Relaxation rate of a facilitated spin chain with a softened constraint

In equilibrium the sites of an infinite chain independently hold 0 or 1, with probabilities 1/2 and 1/2. Site i is redrawn at rate 1 if at least one of the sets {i − 1}, {i − 2, i + 2} and {i + 1, i + 2} holds only 1's, and at rate 1/20 otherwise. Bound the generator's gap Δ.

All bounds are rounded outwards (lower ones down, upper ones up). The percentage width comes from the printed bounds, as does the percentage after “at least”, which is rounded down.

Minus the generator is H = Σhᵢ, where hᵢ = g(1 − average over site i), and the rate g depends on the context, which is written with a dot for that site. Comparison with independent sites gives Δ ≥ 1/20.

On 2 free sites (in parentheses) between fixed ones, the nonzero blocks of H are
00(00,01,10,11)00 (and 3 more with this spectrum): [[2,−1,−1,0], [−1,2,0,−1], [−1,0,21,−20], [0,−1,−20,21]]/40, characteristic polynomial x(20x − 1)(800x² − 880x + 61), eigenvalues 0, 1/20, (22 − √362)/40, (22 + √362)/40
00(00,01,10,11)10: [[2,−1,−1,0], [−1,21,0,−20], [−1,0,21,−20], [0,−20,−20,40]]/40, characteristic polynomial x(40x − 21)(40x² − 63x + 4), eigenvalues 0, (63 − √3329)/80, 21/40, (63 + √3329)/80
00(00,01,10,11)11 (and 5 more with this spectrum): [[21,−20,−1,0], [−20,40,0,−20], [−1,0,21,−20], [0,−20,−20,40]]/40, characteristic polynomial x(x − 1)(40x² − 82x + 23), eigenvalues 0, (41 − √761)/40, 1, (41 + √761)/40
01(00,01,10,11)01 (and 4 more with this spectrum): [[2,−1,−1,0], [−1,2,0,−1], [−1,0,2,−1], [0,−1,−1,2]]/2, eigenvalues 0, 1 (×2), 2

On 3 free sites, the slowest blocks of H are
00(000,001,010,011,100,101,110,111)00: [[3,−1,−1,0,−1,0,0,0], [−1,3,0,−1,0,−1,0,0], [−1,0,22,−20,0,0,−1,0], [0,−1,−20,41,0,0,0,−20], [−1,0,0,0,22,−1,−20,0], [0,−1,0,0,−1,22,0,−20], [0,0,−1,0,−20,0,41,−20], [0,0,0,−20,0,−20,−20,60]]/40, eigenvalues 0, 0.0659, 0.0972, (63 − √1885)/80, 0.410, …
00(000,001,010,011,100,101,110,111)01: [[3,−1,−1,0,−1,0,0,0], [−1,3,0,−1,0,−1,0,0], [−1,0,22,−20,0,0,−1,0], [0,−1,−20,41,0,0,0,−20], [−1,0,0,0,41,−20,−20,0], [0,−1,0,0,−20,41,0,−20], [0,0,−1,0,−20,0,41,−20], [0,0,0,−20,0,−20,−20,60]]/40, eigenvalues 0, 0.0659, 0.0988, 0.267, 1.02, …
00(000,001,010,011,100,101,110,111)10: [[3,−1,−1,0,−1,0,0,0], [−1,22,0,−20,0,−1,0,0], [−1,0,22,−20,0,0,−1,0], [0,−20,−20,60,0,0,0,−20], [−1,0,0,0,22,−1,−20,0], [0,−1,0,0,−1,22,0,−20], [0,0,−1,0,−20,0,41,−20], [0,0,0,−20,0,−20,−20,60]]/40, eigenvalues 0, 0.0831, 0.210, 0.410, 0.552, …

Upper bounds. A test function Σₓe^(ikx)uₓ gives Δ ≤ f/S, its Dirichlet form over its variance, per site. Below, [w] is 1 where the string w occurs and 0 elsewhere. For u = [0000] at k = 0, f sums probability × rate × |change|² over one direction of each move that contributes: 000(1→0)000 1/128 × 1/40 × 16; 000(1→0)001 1/128 × 1/40 × 9; 000(1→0)01 1/64 × 1/40 × 4; 000(1→0)10 1/64 × 1/40 × 1; 000(1→0)11 1/64 × 1/2 × 1; 100(1→0)000 1/128 × 1/40 × 9; 100(1→0)001 1/128 × 1/40 × 4; 100(1→0)01 1/64 × 1/40 × 1; 10(1→0)000 1/64 × 1/40 × 4; 10(1→0)001 1/64 × 1/40 × 1; 1(1→0)000 1/32 × 1/2 × 1. S is the Fourier sum of the covariances at all distances. The best few distinct bounds from each length of string, with k the best multiple of π/2 or π/3 for each u:
u | mean | covariance at distance 0, 1, … | k | S | f | Δ ≤
[0] | 1/2 | 1/4 | 0 | 1/4 | 45/256 | 45/64
[00] | 1/4 | 3/16, 1/16 | 0 | 5/16 | 107/640 | 107/200
[01] | 1/4 | 3/16, −1/16 | π | 5/16 | 271/1280 | 271/400
[000] | 1/8 | 7/64, 3/64, 1/64 | 0 | 15/64 | 49/640 | 49/150
[001] | 1/8 | 7/64, −1/64, −1/64 | π/2 | 9/64 | 1/10 | 32/45
[0000] | 1/16 | 15/256, 7/256, 3/256, 1/256 | 0 | 37/256 | 9/256 | 9/37
[00000] | 1/32 | 31/1024, 15/1024, 7/1024, 3/1024, … | 0 | 83/1024 | 203/10240 | 203/830
[000000] | 1/64 | 63/4096, 31/4096, 15/4096, 7/4096, … | 0 | 177/4096 | 453/40960 | 151/590
Optimizing u on 2, 3, 7, 9 sites (2, 4, 64, 256 parameters, 0.7 s) gives Δ ≤ 0.535, 0.321, 0.194, 0.1919 at k = 0.

Lower bounds. Let εₘ be the least nonzero level of m consecutive terms with the worst fixed boundary. Terms more than 2 apart commute, so their products are ≥ 0, and ‖h‖ ≤ 1. Squaring the block and adding its translates, as Knabe did, then gives Δ ≥ (mεₘ − 2²)/(m − 2), which no length below makes positive. More flexibly, a semidefinite program makes Σᵢⱼhᵢhⱼ/(m − |i − j|) − γΣhᵢ/m + Y⊗1 − 1⊗Y ≥ 0 on the block, where Y acts on the excited states of m − 1 terms, within each class of strings that they connect. Over all translates Y cancels and only distant products are missing, so H² ≥ γH and Δ ≥ γ.
m | largest matrix | εₘ ≥ | that boundary | unknowns in Y | γ | seconds
3 | 8 | 0.0659 | 00…00 | 96 | fails (≈ −0.043) | 0.04
4 | 16 | 0.0822 | 00…00 | 448 | 0.145 | 0.2
5 | 32 | 0.0978 | 00…00 | 1920 | 0.168 | 3
6 | 64 | 0.1096 | 00…00 | 7936 | 0.1825 | 86
7 | 128 | 0.1155 | 00…00 | – | not run | 0.2
8 | 256 | 0.1172 | 00…00 | – | not run | 0.8

What mattered at m = 5. Each version of that inequality is limited by a worst block state (uncertified), whose products at distance 0, 1, … add up to about the best γ, in units of its energy. With Y = 0 it has 65, 13, 20, 2, <1% of its energy on successive terms, whereas Y forces equal shares.
version | % of its energy in the leading contexts | products by distance | γ
Y = 0 | 00·11: 44, 00·00: 13, 00·01: 9, 00·10: 8, the rest: 26 | 0.715, −0.193, −0.626, 0.010, 0.001 | none
no products beyond distance 2 | 11·00: 23, 00·00: 22, 00·11: 16, 01·00: 8, the rest: 31 | 0.6350, −0.3386, −0.2040 | 0.0923
full | 00·00: 54, 11·00: 15, 00·11: 11, 01·00: 7, the rest: 13 | 0.398, −0.282, −0.002, 0.036, 0.019 | 0.168

So 0.1825 ≤ Δ ≤ 0.1919, a width of 4.9% of the upper bound. The level ε₈ ≤ 0.1173, with 37, 30, 18, 9, 4, 1, 1, <1% of its energy on successive terms, lies at least 35% below Δ: the ends put it inside the bulk gap.